Is the CCSD density matrix that of any state? Dimethylzinc (CH₃ZnCH₃) with Zn–C1 at 4.1 Å, (4e, 6o)

The model geometry is D3d, with these bond lengths in Å: each Zn–C 2.04; C1–H1, C1–H2, C1–H3, C2–H4, C2–H5, C2–H6 1.09. Angles: C1–Zn–C2 180°, H1–C1–Zn 112°. Dihedrals: H1–C1–C2–H4 −60°, H2–C1–C2–H4 180°. From there Zn–C1 is set to 4.1 Å, the pieces moving rigidly. H is the Coulomb Hamiltonian of 4 electrons in the 6 natural orbitals of a ¹A′ CASSCF/def2-SVP solution, with 22 inner orbitals (16 a′, 6 a″) kept full. This finite model is defined by its integrals in double precision, and its lower bounds say nothing about the continuum.

Orbitals (Cs labels; main atomic weights):
1 (a′): σ(Zn–C2); C2 2p 49%, Zn 4s 34%
2 (a′): σ(Zn–C1); C1 2p 46%, Zn 4s 25%
3 (a′): σ*(Zn–C1); C1 2p 39%, Zn 4s 32%
4 (a′): σ*(Zn–C2); Zn 4p 63%, C2 2p 9%, non-valence 15%
5 (a′): σ*(C2–H4); Zn 4p 23%, C2 2p 19%, H4 1s 16%, non-valence 33%
6 (a″): σ*(C2–H5, C2–H6); H5/H6 1s 25%, Zn 4p 23%, non-valence 33%

The determinant Φ with occupations |220000⟩ lies at −1856.5177 hartree. E is H's lowest singlet eigenvalue, in millihartree (mEh) from there, and −E will be called the correlation energy. Which positivity conditions do the CCSD moments break, and does that take the CCSD energy below E?

Energy bounds are rounded outwards (lower ones down, upper ones up), and the Hartree–Fock, MP2, CCSD and CCSD(T) energies towards E. The bounds' gaps, and the percentages that follow, come from the printed numbers, and are rounded up where marked ≤.

⟨H⟩ is linear in the one- and two-electron density matrices (the moments), so its minimum under conditions that every state obeys is a lower bound, here certified in interval arithmetic. The minimizing moments are called the optimum. With annihilators a, occupations n = a†a and their total N, ⟨B†B⟩ ≥ 0 for any linear combination B of monomials aa (D), a†a† (Q) or a†a (G). For aaa (T1) or a†aa (T2), the three-electron terms cancel in ⟨B†B + BB†⟩ ≥ 0. The moments are spin-invariant, and obey the sum rules ⟨X(N − 4)⟩ = ⟨XS_z⟩ = 0 for X = 1 or a†a.

Full CI (65 ¹A′ functions) gives a state Ψ with the leading weights |220000⟩ 0.668, |202000⟩ 0.314, |111100⟩ 0.0053, |020200⟩ 0.0036, |021100⟩ 0.0020, |002200⟩ 0.0018. Ψ proves E ≤ −122.985 and is numerically exact, so a lower bound's gap to that is its own slack. MP2, CCSD (iterated from the CISD amplitudes) and CCSD(T) are floating-point values for the same H, on the restricted Hartree–Fock solution that Φ relaxes to. Its HOMO–LUMO gap is 0.22 hartree. In mEh from Φ, it lies at −3.222, MP2 at −65.671, CCSD at −121.761 and CCSD(T) at −123.111.

The CCSD moments are symmetrized matrix elements between its left (Λ) and right states. They obey the sum rules and give its energy, but since the two states differ, squares need not be positive. Like the optima, they are uncertified. In this selection, n with no arrow counts both spins, and S is an orbital's spin.
rounded mean of | Ψ | CCSD | DQG+T1+T2 | DQG
n₁ | 1.971 | 1.972 | 1.971 | 1.971
n₂ | 1.359 | 1.369 | 1.359 | 1.359
n₃ | 0.643 | 0.633 | 0.643 | 0.641
n₄ | 0.021 | 0.020 | 0.021 | 0.022
n₅, n₆ | 0.003 | 0.003 | 0.003 | 0.004
a†₃↑a†₃↓a₂↓a₂↑ | −0.462 | −0.460 | −0.462 | −0.462
a†₄↑a†₄↓a₁↓a₁↑ | −0.073 | −0.074 | −0.073 | −0.077
a†₅↑a†₅↓a₁↓a₁↑ | −0.037 | −0.037 | −0.037 | −0.040
S₃·S₄ | −0.004 | −0.005 | −0.004 | −0.004

An eigenvalue is the least value of a condition's mean square over B with coefficients of norm 1. For the CCSD moments:
condition | eigenvalue | its operator B
D | −0.00065 | 0.65 a₄↓a₄↑ + 0.43 a₄↓a₃↑ − 0.43 a₄↑a₃↓ + 0.29 a₅↓a₅↑ + 0.29 a₆↓a₆↑ + …
Q | −0.00051 | 0.64 a†₁↑a†₁↓ − 0.52 a†₁↑a†₂↓ + 0.52 a†₁↓a†₂↑ + 0.17 a†₂↑a†₂↓ + 0.13 a†₃↑a†₃↓ + …
G | −0.00060 | 0.61 a†₁↑a₄↑ − 0.61 a†₁↓a₄↓ + 0.28 a†₂↑a₃↑ − 0.28 a†₂↓a₃↓ − 0.16 a†₃↑a₂↑ + …
T1 | −0.00041 | 0.76 a₅↑a₁↓a₁↑ − 0.45 a₅↑a₂↓a₁↑ + 0.45 a₅↑a₂↑a₁↓ + …
T2 | −0.0019 | 0.52 a†₂↓a₃↓a₃↑ − 0.47 n₃↓a₂↑ − 0.46 n₃↑a₂↑ − 0.21 n₄↑a₂↑ − 0.20 n₄↓a₂↑ + …

CCSD violates D, for example on orbitals 1 [σ(Zn–C2)], 3 [σ*(Zn–C1)] and 4 [σ*(Zn–C2)]. Take B₁ = a₁↓a₁↑, B₂ = a₄↓a₄↑ and B₃ = a₄↓a₃↑.
rounded mean of | Ψ | CCSD
B₁†B₁ = n₁↑n₁↓ | 0.98218 | 0.98260
B₂†B₂ = n₄↑n₄↓ | 0.00653 | 0.00606
B₃†B₃ = n₃↑n₄↓ | 0.00559 | 0.00357
B₁†B₂ = a†₁↑a†₁↓a₄↓a₄↑ | −0.07294 | −0.07427
B₁†B₃ = a†₁↑a†₁↓a₄↓a₃↑ | 0.02619 | 0.02443
B₂†B₃ = n₄↓a†₄↑a₃↑ | −0.00309 | −0.00340
For B = B₁ + 14B₂ + 7B₃, the last column gives ⟨B†B⟩ = 0.98260 + 196×0.00606 + 49×0.00357 − 28×0.07427 + 14×0.02443 − 196×0.00340 = −0.05865, against 0.25467 in Ψ.

CCSD violates Q, for example on orbitals 1 [σ(Zn–C2)], 2 [σ(Zn–C1)], 3 [σ*(Zn–C1)] and 4 [σ*(Zn–C2)]. Take B₁ = a†₃↑a†₄↑ and B₂ = a†₁↑a†₂↑.
rounded mean of | Ψ | CCSD
B₁†B₁ = (1−n₃↑)(1−n₄↑) = 1 − n₃↑ − n₄↑ + n₃↑n₄↑ | 0.67095 | 0.67387
B₂†B₂ = (1−n₁↑)(1−n₂↑) = 1 − n₁↑ − n₂↑ + n₁↑n₂↑ | 0.00371 | 0.00045
B₁†B₂ = a₄↑a₃↑a†₁↑a†₂↑ = a†₁↑a†₂↑a₄↑a₃↑ | 0.01773 | 0.01835
In the last column the cross term's size exceeds the Cauchy–Schwarz limit √(0.67387×0.00045) = 0.01741. For B = B₁ − 31B₂, ⟨B†B⟩ = 0.67387 + 961×0.00045 − 62×0.01835 = −0.03138, against 3.13700 in Ψ.

CCSD violates G, for example on orbitals 1 [σ(Zn–C2)], 2 [σ(Zn–C1)] and 5 [σ*(C2–H4)]. Take B₁ = a†₅↓a₁↓, B₂ = a†₁↑a₅↑ and B₃ = a†₂↑a₅↑.
rounded mean of | Ψ | CCSD
B₁†B₁ = n₁↓(1−n₅↓) = n₁↓ − n₁↓n₅↓ | 0.985479 | 0.986129
B₂†B₂ = (1−n₁↑)n₅↑ = n₅↑ − n₁↑n₅↑ | 0.001473 | 0.001448
B₃†B₃ = (1−n₂↑)n₅↑ = n₅↑ − n₂↑n₅↑ | 0.000542 | 0.000041
B₁†B₂ = a†₁↓a₅↓a†₁↑a₅↑ = a†₁↑a†₁↓a₅↓a₅↑ | −0.037202 | −0.037202
B₁†B₃ = a†₁↓a₅↓a†₂↑a₅↑ = −a†₁↓a†₂↑a₅↓a₅↑ | −0.005600 | −0.005444
B₂†B₃ = −n₅↑a†₂↑a₁↑ | 0.000209 | 0.000258
For B = B₁ + 28B₂ − 38B₃, the last column gives ⟨B†B⟩ = 0.986129 + 784×0.001448 + 1444×0.000041 − 56×0.037202 + 76×0.005444 − 2128×0.000258 = −0.038027, against 0.820495 in Ψ.

CCSD violates T1, for example on orbitals 2 [σ(Zn–C1)], 3 [σ*(Zn–C1)] and 4 [σ*(Zn–C2)]. Take B₁ = a₄↑a₃↓a₃↑, B₂ = a₄↑a₂↓a₂↑ and B₃ = a₃↑a₂↓a₂↑ (braces are anticommutators).
rounded mean of | Ψ | CCSD
{B₁†, B₁} = n₃↑n₃↓n₄↑ + (1−n₃↑)(1−n₃↓)(1−n₄↑) = 1 − n₃↑ − n₃↓ − n₄↑ + n₃↑n₃↓ + n₃↑n₄↑ + n₃↓n₄↑ | 0.67261 | 0.67338
{B₂†, B₂} = n₂↑n₂↓n₄↑ + (1−n₂↑)(1−n₂↓)(1−n₄↑) | 0.31935 | 0.31845
{B₃†, B₃} = n₂↑n₂↓n₃↑ + (1−n₂↑)(1−n₂↓)(1−n₃↑) | 0.00147 | 0.00121
{B₁†, B₂} = [n₄↑ + (1−n₄↑)]a†₃↑a†₃↓a₂↓a₂↑ = a†₃↑a†₃↓a₂↓a₂↑ | −0.46178 | −0.46040
{B₁†, B₃} = [n₃↑ + (1−n₃↑)]a†₃↓a†₄↑a₂↓a₂↑ = a†₃↓a†₄↑a₂↓a₂↑ | 0.00597 | 0.00604
{B₂†, B₃} = [n₂↑n₂↓ − (1−n₂↑)(1−n₂↓)]a†₄↑a₃↑ = −(1 − n₂↑ − n₂↓)a†₄↑a₃↑ | −0.00553 | −0.00637
For B = 2B₁ + 3B₂ + 5B₃, the last column gives ⟨B†B + BB†⟩ = 4×0.67338 + 9×0.31845 + 25×0.00121 − 12×0.46040 + 20×0.00604 − 30×0.00637 = −0.00528, against 0.01348 in Ψ.

CCSD violates T2, for example on orbitals 1 [σ(Zn–C2)], 2 [σ(Zn–C1)], 3 [σ*(Zn–C1)] and 4 [σ*(Zn–C2)]. Take B₁ = a†₂↓a₄↑a₃↑, B₂ = a†₃↓a₄↑a₂↑, B₃ = a†₃↓a₃↑a₂↑ and B₄ = a†₄↓a₄↑a₁↑, with {B₃†, B₄} = 0.
rounded mean of | Ψ | CCSD
{B₁†, B₁} = (1−n₂↓)n₃↑n₄↑ + n₂↓(1−n₃↑)(1−n₄↑) = n₂↓ − n₂↓n₃↑ − n₂↓n₄↑ + n₃↑n₄↑ | 0.67239 | 0.67330
{B₂†, B₂} = n₂↑(1−n₃↓)n₄↑ + (1−n₂↑)n₃↓(1−n₄↑) | 0.31866 | 0.31787
{B₃†, B₃} = n₂↑n₃↑(1−n₃↓) + (1−n₂↑)(1−n₃↑)n₃↓ | 0.00480 | 0.00511
{B₄†, B₄} = n₁↑n₄↑(1−n₄↓) + (1−n₁↑)(1−n₄↑)n₄↓ | 0.00490 | 0.00510
{B₁†, B₂} = −[n₄↑ + (1−n₄↑)]a†₃↑a†₃↓a₂↓a₂↑ = −a†₃↑a†₃↓a₂↓a₂↑ | 0.46178 | 0.46040
{B₁†, B₃} = −[n₃↑ + (1−n₃↑)]a†₃↓a†₄↑a₂↓a₂↑ = −a†₃↓a†₄↑a₂↓a₂↑ | −0.00597 | −0.00604
{B₁†, B₄} = −[n₄↑ + (1−n₄↑)]a†₃↑a†₄↓a₂↓a₁↑ = −a†₃↑a†₄↓a₂↓a₁↑ | −0.03608 | −0.03866
{B₂†, B₃} = [n₂↑(1−n₃↓) − (1−n₂↑)n₃↓]a†₄↑a₃↑ = (n₂↑ − n₃↓)a†₄↑a₃↑ | −0.00612 | −0.00695
{B₂†, B₄} = −[n₄↑ + (1−n₄↑)]a†₂↑a†₄↓a₃↓a₁↑ = −a†₂↑a†₄↓a₃↓a₁↑ | −0.02576 | −0.02870
For B = 5B₁ − 8B₂ − 5B₃ − 6B₄, the last column gives ⟨B†B + BB†⟩ = 25×0.67330 + 64×0.31787 + 25×0.00511 + 36×0.00510 − 80×0.46040 + 50×0.00604 + 60×0.03866 − 80×0.00695 − 96×0.02870 = −0.03407, against 0.05873 in Ψ.

The lower bounds L are:
conditions | L | gap over −E | seconds
DQ | −134.145 | 9.1% | 0.05
DQG | −123.925 | 0.76% | 0.1
DQG+T1 | −123.298 | 0.25% | 0.1
DQG+T1+T2 | −122.986 | ≤ 0.00082% | 1
Each comes with an identity ⟨H⟩ − L = a sum of squares, which holds for any moments that obey the sum rules. Split by condition, the certificates found give, in mEh:
certificate | moments | D | Q | G | T1 | T2 | rounding | ⟨H⟩ − L
DQ | Ψ | 9.282 | 1.877 | – | – | – | 0.001 | 11.160
DQ | CCSD | 9.833 | 2.550 | – | – | – | 0.001 | 12.384
DQG | Ψ | 0.221 | 0.097 | 0.621 | – | – | 0.001 | 0.940
DQG | CCSD | 0.433 | 0.194 | 1.537 | – | – | 0.000 | 2.164
DQG+T1 | Ψ | 0.063 | 0.000 | 0.049 | 0.200 | – | 0.001 | 0.313
DQG+T1 | CCSD | 0.496 | 0.000 | 0.532 | 0.509 | – | 0.000 | 1.537
DQG+T1+T2 | Ψ | 0.000 | 0.000 | 0.000 | 0.000 | 0.000 | 0.001 | 0.001
DQG+T1+T2 | CCSD | 0.072 | 0.000 | 0.000 | 0.002 | 1.151 | 0.000 | 1.225

CCSD is at least 1.224 mEh above E (about 1.0% of −E), although no state has its moments. Only DQG+T1+T2 shows that CCSD(T) is below E, and puts it at least 0.125 mEh below (about 0.10% of −E). MP2 is at least 57.314 mEh above E (about 47% of −E).